Gap of the AKLT model on a decorated cubic lattice

Put a spin 3 on each vertex of degree 6 of the cubic lattice (the hubs), and 6 spins 1 along each edge. H sums, over neighbouring pairs, the projector on their highest total spin. Its unique ground state Ω has one spin-½ singlet on each bond. Bound the gap Δ on all large tori.

All bounds and ranges are rounded outwards (lower limits down, upper ones up). The percentage width comes from the printed bounds.

A star is a hub with ℓ sites on each leg. Its zero-energy states are labelled by a free spin ½ at the end of each leg. Their Gram matrix is the hub's symmetrizer, with each site multiplying its leg's σᶻ by −1/3 and σˣ, σʸ by −1/3. Normalized to mean 1, it has the eigenvalues
ℓ = 1: 512/729 (×5), 1792/2187 (×27), 3968/3645 (×25), 8128/5103 (×7)
ℓ = 2: 0.9634 (×5), 0.9795 (×27), 1.012 (×25), 1.062 (×7)

Neighbouring stars share 2ℓ − 6 sites. Let δ be the cosine of the least nonzero angle between their zero-energy spaces, which such Gram matrices determine. The projectors P on the stars' excited states obey {P,P′} ≥ −δ(P + P′), and other pairs commute. So ΣP has a gap of at least 1 − 6δ:
ℓ | shared sites b | (1/3)ᵇ, for comparison | δ ≤ | 1 − 6δ ≥ | seconds, including any work on the star's gap below
4 | 2 | 0.111 | 0.112 | 0.328 | 23
5 | 4 | 0.0123 | 0.0124 | 0.925 | 21
6 | 6 | 0.00137 | 0.00138 | 0.991 | 22

The star with ℓ = 1 can be diagonalized. Its lowest sectors:
Sᶻ | states | zero modes | next level ≥
0 | 673 | 20 | 0.0664
1 | 644 | 15 | 0.0664
2 | 560 | 6 | 0.0664
3 | 435 | 1 | 0.0664
4 | 294 | 0 | 0.0664
5 | 168 | 0 | 0.3641
Longer legs are glued on one at a time, each sharing one site with the star. Parts with gaps e and e′, whose zero-energy spaces meet at cosine d, have a joint gap of at least [e + e′ − √((e − e′)² + 4ee′d²)]/2. A star's terms add up to at least eP, and no bond lies in more than two stars, so H ≥ (e/2)ΣP.
For ℓ = 4, a leg has e′ ≥ 0.4489. The steps have d ≤ 0.493, 0.479, 0.462, 0.434, 0.388, 0.347 and leave e ≥ 0.0483, 0.0362, 0.0279, 0.0223, 0.0187, 0.0163. So Δ ≥ 0.0163 × 0.328/2 ≥ 0.00267.
For ℓ = 5, a leg has e′ ≥ 0.4132. The steps have d ≤ 0.484, 0.469, 0.452, 0.431, 0.385, 0.341 and leave e ≥ 0.0487, 0.0369, 0.0287, 0.023, 0.0194, 0.017. So Δ ≥ 0.017 × 0.925/2 ≥ 0.00786.
For ℓ = 6, a leg has e′ ≥ 0.3984. The steps have d ≤ 0.483, 0.469, 0.452, 0.431, 0.379, 0.335 and leave e ≥ 0.0487, 0.0368, 0.0286, 0.0229, 0.0194, 0.0171. So Δ ≥ 0.0171 × 0.991/2 ≥ 0.00847.

Upper bound. Act on Ω with Σ(−1)ⁱuᵢOᵢ over the spins 1 of one edge, which by symmetry gives a state orthogonal to it. On that edge and its two hubs, Ω is an unknown mixture within 36 zero-energy states, so the trial energy lies between the extreme eigenvalues of a problem of that size. Where O = Sᶻ and S⁺ share a u, only the better is listed:
O | u | trial energy
S⁺ | 1, 1, 1, 1, 1, 1 | 0.369 to 0.431
S⁺ | 5, 2, 4, 4, 2, 5 | 0.356 to 0.431

So the model is gapped, with 0.00847 ≤ Δ ≤ 0.431, a width of 98% of the upper bound.